Heat-bath dynamics of the Blume–Emery–Griffiths chain

Each site of an infinite chain has a spin +, 0 or −. There may be no bond +− or −+. A configuration's weight has a factor 3 for each bond ++ or −− and 2 for each spin +. At rate 1 each site is redrawn given all the others. Bound the generator's gap Δ in equilibrium.

All bounds are rounded outwards (lower ones down, upper ones up). The percentage width comes from the printed bounds.

Minus the generator is H = Σhᵢ, with projectors hᵢ = 1 − (conditional average over site i). In each context, with a dot for that site, the odds of +:0:− are
18:1:0 in +·+
6:1:0 in +·0 0·+
2:1:1 in 0·0
0:1:3 in 0·− −·0
0:1:9 in −·−
Elsewhere its value is forced.
The moves connect all fillings of 2 or more sites, so only constants are invariant.

Path coupling gives Δ ≥ κ if a one-site difference between two copies always heals faster, by κ, than it spreads. The same update rule extends to forbidden configurations, so the copies may pass through those. The difference heals at rate 1, and spreads at the total variation by which it shifts a neighbour's law. When the site beyond is +, 0, −, that is:
difference | either side | worst total
+/0 | 12/133, 5/14, 3/4 | 3/2
+/− | 18/19, 6/7, 9/10 | 36/19
0/− | 6/7, 1/2, 3/20 | 12/7
So κ = 1 − 36/19 = −17/19, which fails.

H² is H plus anticommutators, and only nearby ones can be negative. They obey {hᵢ,hⱼ} ≥ −c(hᵢ + hⱼ), with c the largest canonical correlation below 1 between the two sites, given the rest. The leading cases, one for each nonzero value:
context | joint weights | c²
+··+ | [[108,6,0], [6,1,0], [0,0,0]] | 72²/(114·7·114·7) = 0.00814
+··0 | [[36,6,0], [2,1,1], [0,0,0]] | 0.247
+··− | [[0,6,0], [0,1,3], [0,0,0]] | 18²/(6·4·7·3) = 9/14
0··0 | [[12,2,0], [2,1,1], [0,1,3]] | 3136x² − 1968x + 9 = 0, x = 0.623
0··− | [[0,2,0], [0,1,3], [0,1,9]] | 9/20
−··− | [[0,0,0], [0,1,3], [0,3,27]] | 18²/(4·30·4·30) = 9/400
So c ≤ 0.802: H² ≥ (1 − 2c)H has coefficient −0.604 and fails.

The transfer matrix on +, 0, − is [[6,1,0], [2,1,1], [0,1,3]]. From x³ − 10x² + 24x − 6 = 0 its top eigenvalue is 6.392, with left vector (1, 0.1962, 0.05783) and right (1, 0.3923, 0.1157). Unrounded, these give P(++) = 0.8662, P(+0) = 0.0566, P(0+) = 0.0566, P(00) = 0.0111, P(0−) = 0.0033, P(−0) = 0.0033, P(−−) = 0.0029.

Upper bounds. A test function Σₓe^(ikx)uₓ gives Δ ≤ f/S, its Dirichlet form over its variance, per site. Below, [w] is 1 where the string w occurs and 0 elsewhere. For u = [−] at k = 0, f sums probability × rate × |change|² over one direction of each move that contributes: 0(−→+)0 0.00174 × 1/2 × 1; 0(−→0) 0.00328 × 1/4 × 1; −(−→0)0 0.00154 × 1/4 × 1; −(−→0)− 0.00136 × 1/10 × 1. S is the Fourier sum of the covariances at all distances, and both come from unrounded values. The best few distinct bounds from each length of string, with k the best multiple of π/2 or π/3 for each u:
u | mean | covariance at distance 0, 1, … | k | S | f | Δ ≤
spin | 0.917 | 0.0888, 0.0288, 0.0142 | 0 | 0.206 | 0.0637 | 0.310
[+] | 0.923 | 0.0712, 0.0146, 0.00660 | 0 | 0.1278 | 0.05972 | 0.468
[−] | 0.00617 | 0.00613, 0.00286, 0.00147 | 0 | 0.0180 | 0.00221 | 0.123
[+] − [0] | 0.852 | 0.268, 0.0385, 0.0155 | 0 | 0.4092 | 0.2376 | 0.581
[0−] | 0.00328 | 0.00326, −0.0000107, 0.0000694 | 0 | 0.00355 | 0.00144 | 0.406
[−−] | 0.00290 | 0.00289, 0.00135, 0.000630 | 0 | 0.0082004 | 0.0013123 | 0.161
[0−−] | 0.00154 | 0.00153, −2.36×10⁻⁶, −2.36×10⁻⁶ | 0 | 0.00159 | 0.000476 | 0.300
[−−−] | 0.00136 | 0.00136, 0.000636, 0.000298 | 0 | 0.00380 | 0.000939 | 0.248
Optimizing u on 2, 3, 4, 5, 6 sites (4, 10, 24, 58, 140 parameters, 0.2 s) gives Δ ≤ 0.104, 0.0759, 0.0688, 0.0655, 0.0638 at k = 0.

Lower bounds. Let εₘ be the least nonzero level of m consecutive terms with the worst fixed boundary. Terms more than 1 apart commute, so their products are ≥ 0, and ‖h‖ ≤ 1. Squaring the block and adding its translates, as Knabe did, then gives Δ ≥ (mεₘ − 1)/(m − 1), which no length below makes positive. A semidefinite program also finds a γ for which H² − γH splits into positive m-term pieces and positive distant products, so Δ ≥ γ.
m | largest matrix | εₘ ≥ | that boundary | unknowns in the program | γ | seconds
2 | 7 | 0.1982 | +…− | 9 | fails (≈ −0.58) | 0.03
3 | 17 | 0.0974 | 0…0 | 79 | fails (≈ −0.11) | 0.05
4 | 41 | 0.0631 | 0…− | 528 | fails (≈ −0.014) | 0.3
5 | 99 | 0.0443 | 0…− | 3244 | 0.00442 | 11
6 | 239 | 0.0362 | 0…− | – | not run | 0.1

So 0.00442 ≤ Δ ≤ 0.0638, a width of 93% of the upper bound.